A sum of squares for an Ising model with Dzyaloshinskii–Moriya terms on an open chain of three sites

Each site has a spin ½ with Pauli matrices X, Y, Z, and a string is a product of these. Enclose the lowest eigenvalue E₀ of
  (a) H = −Z₁Z₂ − Z₂Z₃ + 2X₁Z₂ − 2Z₁X₂ + 2X₂Z₃ − 2Z₂X₃
  (b) H = 3Z₁Z₂ + 4Z₂Z₃ + X₁Z₂ − Z₁X₂ + X₂Z₃ − Z₂X₃

Bounds are rounded outwards (lower ones down, upper ones up). Unless stated otherwise, percentages come from the rounded numbers as printed.

(a) Giving each term its own lowest eigenvalue, E₀ ≥ −10. The aim is to write the energy as a constant plus squares A†A, whose means cannot be negative. In A†A, two strings with real coefficients leave a cross term only if they commute, and a relative factor i reverses that. Take
  A₁ = 1 − 3Z₂Z₃ + X₂Z₃ + 2iY₃ + 2iZ₁Y₂Z₃
    A₁†A₁ = 19 − 6Z₂Z₃ + 2X₂Z₃ − 12Z₂X₃ − 12Z₁X₂ + 4X₂X₃ − 4Z₁Z₂
  A₂ = 5Z₃ + 8X₂ − 2X₃ − 6iX₁Y₂ + iZ₁Y₂
    A₂†A₂ = 130 + 80X₂Z₃ − 32X₂X₃ + 96X₁Z₂ − 16Z₁Z₂
Let W = 8A₁†A₁ + A₂†A₂, and compare it with the energy term by term:
operator | coefficient in W | in 48H
Z₁Z₂ | 8·(−4) − 16 = −48 | −48
Z₂Z₃ | 8·(−6) = −48 | −48
X₁Z₂ | 96 | 96
Z₁X₂ | 8·(−12) = −96 | −96
X₂Z₃ | 8·2 + 80 = 96 | 96
Z₂X₃ | 8·(−12) = −96 | −96
X₂X₃ | 8·4 − 32 = 0 | 0
1 | 8·19 + 130 = 282 | 0
So 48H = W − 282. As ⟨W⟩ ≥ 0, E₀ ≥ −47/8 = −5.875.

For an upper bound, take the state (unnormalized, with Z = 1 on ↑):
  |↑↑↑⟩ − 4|↑↑↓⟩ + 3|↑↓↑⟩ − 6|↑↓↓⟩ − 5|↓↑↑⟩ + 7|↓↓↑⟩ − 7|↓↓↓⟩ on sites 1, 2 and 3, with ⟨X₁Z₂⟩ = −136/185, ⟨Z₁X₂⟩ = 124/185, ⟨Z₁Z₂⟩ = 9/37, ⟨X₂Z₃⟩ = −112/185, ⟨Z₂X₃⟩ = 126/185, ⟨Z₂Z₃⟩ = 1/5
This gives ⟨H⟩ = −9/37 − 1/5 + 2·(−136/185) − 2·(124/185) + 2·(−112/185) − 2·(126/185) = −1078/185 ≤ −5.8270.

Hence −5.875 ≤ E₀ ≤ −5.8270, a gap of 0.82% of the trial energy's depth below the spectrum's mean (at 0). Numerically (uncertified) E₀ ≈ −5.8416, so the lower bound has 70% of the slack. Of the unrounded lower bound's slack in the ground state, in shares rounded to add up, the squares in turn hold 53%, 47%.

(b) Term by term, E₀ ≥ −11. Take
  A₁ = 10Z₂X₃ + iY₂ + 4X₁X₃ + 10Z₁X₃
    A₁†A₁ = 217 + 20X₂X₃ + 80X₁Z₂ + 200Z₁Z₂
  A₂ = 4Z₂ + 4Z₃ + X₂ − X₃ − iZ₁Y₂
    A₂†A₂ = 35 + 32Z₂Z₃ − 8Z₂X₃ − 8Z₁X₂ + 8X₂Z₃ − 2X₂X₃ + 2Z₁Z₂
Let W = A₁†A₁ + 10A₂†A₂:
operator | in W | in 80H
Z₁Z₂ | 200 + 10·2 = 220 | 240
Z₂Z₃ | 10·32 = 320 | 320
X₁Z₂ | 80 | 80
Z₁X₂ | 10·(−8) = −80 | −80
X₂Z₃ | 10·8 = 80 | 80
Z₂X₃ | 10·(−8) = −80 | −80
X₂X₃ | 20 + 10·(−2) = 0 | 0
1 | 217 + 10·35 = 567 | 0
So 80H = W − 567 + 20Z₁Z₂. As ⟨W⟩ ≥ 0 and no string's mean exceeds 1 in size, E₀ ≥ (−567 − 20)/80 = −7.3375.

For an upper bound, take the state:
  |↑↑↓⟩ − |↓↑↑⟩ − 7|↓↑↓⟩ on sites 1, 2 and 3, with ⟨X₁Z₂⟩ = −14/51, ⟨Z₁X₂⟩ = ⟨X₂Z₃⟩ = 0, ⟨Z₁Z₂⟩ = ⟨Z₂Z₃⟩ = −49/51, ⟨Z₂X₃⟩ = 14/51
This gives ⟨H⟩ = 3·(−49/51) + 4·(−49/51) − 14/51 − 14/51 = −371/51 ≤ −7.2745.

Hence −7.3375 ≤ E₀ ≤ −7.2745, a gap of 0.87% of the trial energy's depth below the spectrum's mean (at 0). Numerically E₀ ≈ −7.3084, so the upper bound has 54% of the slack. The squares hold 38%, 8%, and the leftover terms 54%.